Quantum energy of scalar vibrations on the edge-decorated diamond lattice at T = 1/4

The infinite edge-decorated diamond lattice has sites A to F in each cell (r₁,r₂,r₃). The bonds are A–B, A–F(0,0,−1), B–C, B–D, B–E(−1,0,0), C–F(0,−1,0), D–F, E–F and their translates, where a bare letter means cell 0. Each site has one displacement u, with mass 4 on A, C, D, E and 1 on B, F and a pinning energy (1/2)u². Bonds have energy ½κ(u − u′)², with κ = 1 on every bond. With ħ and Boltzmann's constant 1, bound W, the excess of the quantum over the classical mean energy per mode.

Bounds are rounded outwards (lower ones down, upper ones up), and the gaps between them come from the printed numbers.

W is the mean of g = T(y coth y − 1), y = 2√x, over the eigenvalues x = ω² of D, the matrix of force constants with each row divided by the mass of its site. As a sum of 2Tx/(x + ν²) over Matsubara frequencies ν, g(x) has derivatives of alternating sign. The absolute entries of D map the site weights (1, 4, 1, 1, 1, 4) to (11/4, 24, 11/4, 11/4, 11/4, 24), at most 6 times as much, so x ≤ 6, and pinning gives x ≥ 1/4.

Each of the four sites A, C, D and E has two springs to mass 1, so Dᵢᵢ = 3/4 and (D²)ᵢᵢ = (3/4)² + 2×1/4 = 17/16.
Each of the two sites B and F has four springs to mass 4, so Dᵢᵢ = 5 and (D²)ᵢᵢ = 5² + 4×1/4 = 26.

For k = 0, 1, …, the moments mₖ = ⟨xᵏ⟩ begin 1, 13/6, 75/8, 4579/96, 31803/128, 1994923/1536, 13915555/2048. The means of (6 − x)xᵏ begin 23/6, 29/8, 821/96, 4829/128, 294893/1536, 2043829/2048. Those of (x − 1/4)xᵏ begin 23/12, 53/6, 2177/48, 45415/192, 949757/768, 19875871/3072, and with both factors 8/3, 367/48, 6833/192, 140203/768.

A Gauss, Radau or Lobatto rule replaces the spectrum by a few weighted nodes with the same moments up to order K, fixing none, one or both ends of x's range as nodes. The others are the roots of a polynomial that is orthogonal under the weight which vanishes at those ends. The rule integrates a Hermite interpolant of g, whose remainder has one sign, so rules with a node at 1/4 give lower bounds and the others upper bounds.
K = 1: Lobatto gives (2/3) g(1/4) + (1/3) g(6) ≈ 0.052 + 0.325, so W ≥ 0.377.
   Gauss gives g(13/6), so W ≤ 0.491.
K = 2: Radau gives (674/1203) g(1/4) + (529/1203) g(106/23) ≈ 0.044 + 0.362, so W ≥ 0.406.
   Radau gives 0.7584 g(87/92) + (337/1395) g(6) ≈ 0.195 + 0.236, so W ≤ 0.431.
K = 3: Lobatto gives 0.4895 g(1/4) + 0.3252 g(367/128) + 0.1853 g(6) ≈ 0.0383 + 0.1947 + 0.1806, so W ≥ 0.4136.
   Gauss, from the roots of 1348x² − 7887x + 4451, gives 0.66548 g(0.63278) + 0.33452 g(5.2181) ≈ 0.12124 + 0.29853, so W ≤ 0.4198.
K = 4: Radau, from the roots of 6836x² − 40499x + 24887, gives 0.08076 g(1/4) + 0.5868 g(0.6964) + 0.33241 g(5.2280) ≈ 0.00632 + 0.11617 + 0.29700, so W ≥ 0.41949.
   Radau, from the roots of 22628x² − 130887x + 73291, gives 0.663566 g(0.628177) + 0.318496 g(5.15612) + 0.017938 g(6) ≈ 0.120124 + 0.282064 + 0.017487, so W ≤ 0.41968.
K = 5: Lobatto, from the roots of 111956x² − 659595x + 397051, gives 0.06432505 g(1/4) + 0.6023261 g(0.6805813) + 0.3288102 g(5.210974) + 0.004538645 g(6) ≈ 0.005034 + 0.116901 + 0.293175 + 0.004425, so W ≥ 0.419535.
   Gauss, from the roots of 7360x³ − 55116x² + 94289x − 38637, gives 0.643415 g(0.608833) + 0.0252780 g(1.64813) + 0.331307 g(5.23163) ≈ 0.113333 + 0.010099 + 0.296149, so W ≤ 0.419581.
K = 6: Radau, from the roots of 98104x³ − 1026134x² + 2983609x − 1576139, gives 0.0585803 g(1/4) + 0.607449 g(0.674748) + 0.0143998 g(4.53786) + 0.319571 g(5.24704) ≈ 0.004584 + 0.117020 + 0.011744 + 0.286195, so W ≥ 0.419543.
   Radau, from the roots of 2122896x³ − 13967864x² + 16034901x − 4894369, gives 0.4234331 g(0.5311291) + 0.243698 g(0.832149) + 0.3295318 g(5.216349) + 0.0033372 g(6) ≈ 0.0661207 + 0.0561678 + 0.2940124 + 0.0032534, so W ≤ 0.419555.

Gaps are relative to the last row's midpoint, W ≈ 0.420.
K | W ≥ | W ≤ | gap/W
6 | 0.419543 | 0.419555 | 0.0029%
7 | 0.4195468 | 0.4195497 | 0.00069%
8 | 0.419549587 | 0.419549651 | 1.5×10⁻⁵%
These rules and 16 exact moments took 0.2 s. The Wigner–Kirkwood series begins 13/18 − 5/6 + 4579/2835 − 10601/3150 ≈ −1.861, with growing terms. Over a range of T, K = 8 gives:
T | W ≥ | W ≤
1 | 0.168930 | 0.168931
1/2 | 0.290203 | 0.290204
1/4 | 0.419549 | 0.419550
1/8 | 0.521839 | 0.521844
1/16 | 0.583224 | 0.583239

Taking diagonal elements on E alone, with moments 1, 3/4, 17/16, 235/64, 4617/256, 96467/1024, …, bounds its kinetic energy per coordinate: 0.225215286 ≤ ⟨p²/2m⟩ ≤ 0.225215320, where classically it is 1/8.